A Schur complement for the quantum dimer model on a graph of eight sites and 18 bonds

The bonds ⟨ij⟩ are 1–2, 1–3, 1–4, 2–5, 2–6, 2–7, 3–6, 3–7, 3–8, 4–5, 4–7, 4–8, 5–6, 5–7, 5–8, 6–7, 6–8, 7–8. The states are the coverings of all sites by disjoint bonds. Each way of re-pairing two dimers has amplitude −t, and adds v to the energy of the covering that allows it. Enclose the lowest eigenvalue E₀ for
  (a) t = 1; v = −4
  (b) t = 2; v = −3
  (c) t = 1; v = −2

Bounds, including intermediate ones, are rounded outwards (lower ones down, upper ones up). Percentages come from the rounded numbers as printed.

(a) No off-diagonal element is positive, so by Perron–Frobenius some ground state is nonnegative and has every symmetry. Up to the site permutations (2 3 4)(5 6 8) and (2 3)(5 8), the amplitudes (with their weights) are ψ₁ on [1–2 3–6 4–5 7–8] (3), ψ₂ on [1–2 3–6 4–7 5–8] (6), ψ₃ on [1–2 3–6 4–8 5–7] (6), ψ₄ on [1–2 3–7 4–8 5–6] (6). The weight w counts the configurations that share an amplitude. H is symmetric for the squared norm Σ wψ², and ⟨H⟩ = Σ wψ(Hψ)/Σ wψ². On the amplitudes, H acts as
  (Hψ)₁ = −24ψ₁ − 2ψ₂ − 4ψ₃
  (Hψ)₂ = −ψ₁ − 21ψ₂ − ψ₃ − 2ψ₄
  (Hψ)₃ = −2ψ₁ − ψ₂ − 16ψ₃ − ψ₄
  (Hψ)₄ = −2ψ₂ − ψ₃ − 17ψ₄

Single out ψ₁, which has the lowest diagonal entry. Call its index a, and write Hₐₖ for the coefficient of ψₖ in (Hψ)ₐ. The block Q of the other amplitudes has no positive off-diagonal element. So for any positive vector u, it exceeds the diagonal matrix of the ratios dₖ = (Qu)ₖ/uₖ by a sum of squares. Eliminating those amplitudes then proves H ≥ E, if E is below every dₖ and Σₖ HₐₖHₖₐ/(dₖ − E) ≤ Hₐₐ − E. With u = (1, …, 1) the ratios are −24, −18, −20, and E = −26 passes:
  2/(−24 + 26) + 8/(−18 + 26) ≤ 2.0000 ≤ −24 + 26 = 2.

With u = (4, 3, 2) the ratios are −91/4, −18, −45/2, and E = −25.72 passes:
  2/(−91/4 + 25.72) + 8/(−18 + 25.72) ≤ 1.7097 ≤ −24 + 25.72 = 1.72.

For an upper bound, ψ = (19, 6, 5, 2) has Hψ = (−488, −154, −126, −51) and ⟨H⟩ = (−27816 − 5544 − 3780 − 612)/(1083 + 216 + 150 + 24) ≤ −25.6293. Second-order perturbation theory, Hₐₐ − Σₖ HₐₖHₖₐ/(Hₖₖ − Hₐₐ), gives −24 − 2/3 − 1 ≈ −25.667, within the bounds.

Hence −25.72 ≤ E₀ ≤ −25.6293, a gap of 5.6% of the trial energy's depth below the best unsymmetrized configuration (at −24). Numerically (uncertified) E₀ ≈ −25.6314, so the lower bound has 98% of the slack.

(b) Now
  (Hψ)₁ = −18ψ₁ − 4ψ₂ − 8ψ₃
  (Hψ)₂ = −2ψ₁ − 17ψ₂ − 2ψ₃ − 4ψ₄
  (Hψ)₃ = −4ψ₁ − 2ψ₂ − 12ψ₃ − 2ψ₄
  (Hψ)₄ = −4ψ₂ − 2ψ₃ − 14ψ₄

Single out ψ₁. With u = (1, …, 1) the ratios are −23, −16, −20, and E = −25.2 passes:
  8/(−23 + 25.2) + 32/(−16 + 25.2) ≤ 7.1147 ≤ −18 + 25.2 = 7.2.

With u = (7, 6, 4) the ratios are −21, −47/3, −24, and E = −24.23 passes:
  8/(−21 + 24.23) + 32/(−47/3 + 24.23) ≤ 6.2137 ≤ −18 + 24.23 = 6.23.

For an upper bound, ψ = (12, 7, 6, 4) has Hψ = (−292, −171, −142, −96) and ⟨H⟩ = (−10512 − 7182 − 5112 − 2304)/(432 + 294 + 216 + 96) = −4185/173 ≤ −24.1907. Second-order perturbation theory gives −18 − 8 − 16/3 ≈ −31.333, provably too low.

Hence −24.23 ≤ E₀ ≤ −24.1907, a gap of 0.63% of the trial energy's depth below the best unsymmetrized configuration (at −18). Numerically E₀ ≈ −24.1969, so the lower bound has 84% of the slack.

(c) Now
  (Hψ)₁ = −12ψ₁ − 2ψ₂ − 4ψ₃
  (Hψ)₂ = −ψ₁ − 11ψ₂ − ψ₃ − 2ψ₄
  (Hψ)₃ = −2ψ₁ − ψ₂ − 8ψ₃ − ψ₄
  (Hψ)₄ = −2ψ₂ − ψ₃ − 9ψ₄

Single out ψ₁. With u = (1, …, 1) the ratios are −14, −10, −12, and E = −15.3 passes:
  2/(−14 + 15.3) + 8/(−10 + 15.3) ≤ 3.0479 ≤ −12 + 15.3 = 3.3.

With u = (6, 5, 3) the ratios are −77/6, −49/5, −44/3, and E = −14.71 passes:
  2/(−77/6 + 14.71) + 8/(−49/5 + 14.71) ≤ 2.6951 ≤ −12 + 14.71 = 2.71.

For an upper bound, ψ = (12, 6, 5, 3) has Hψ = (−176, −89, −73, −44) and ⟨H⟩ = (−6336 − 3204 − 2190 − 792)/(432 + 216 + 150 + 54) = −2087/142 ≤ −14.6971. Second-order perturbation theory gives −12 − 2 − 2 = −16, provably too low.

Hence −14.71 ≤ E₀ ≤ −14.6971, a gap of 0.48% of the trial energy's depth below the best unsymmetrized configuration (at −12). Numerically E₀ ≈ −14.6986, so the lower bound has 88% of the slack.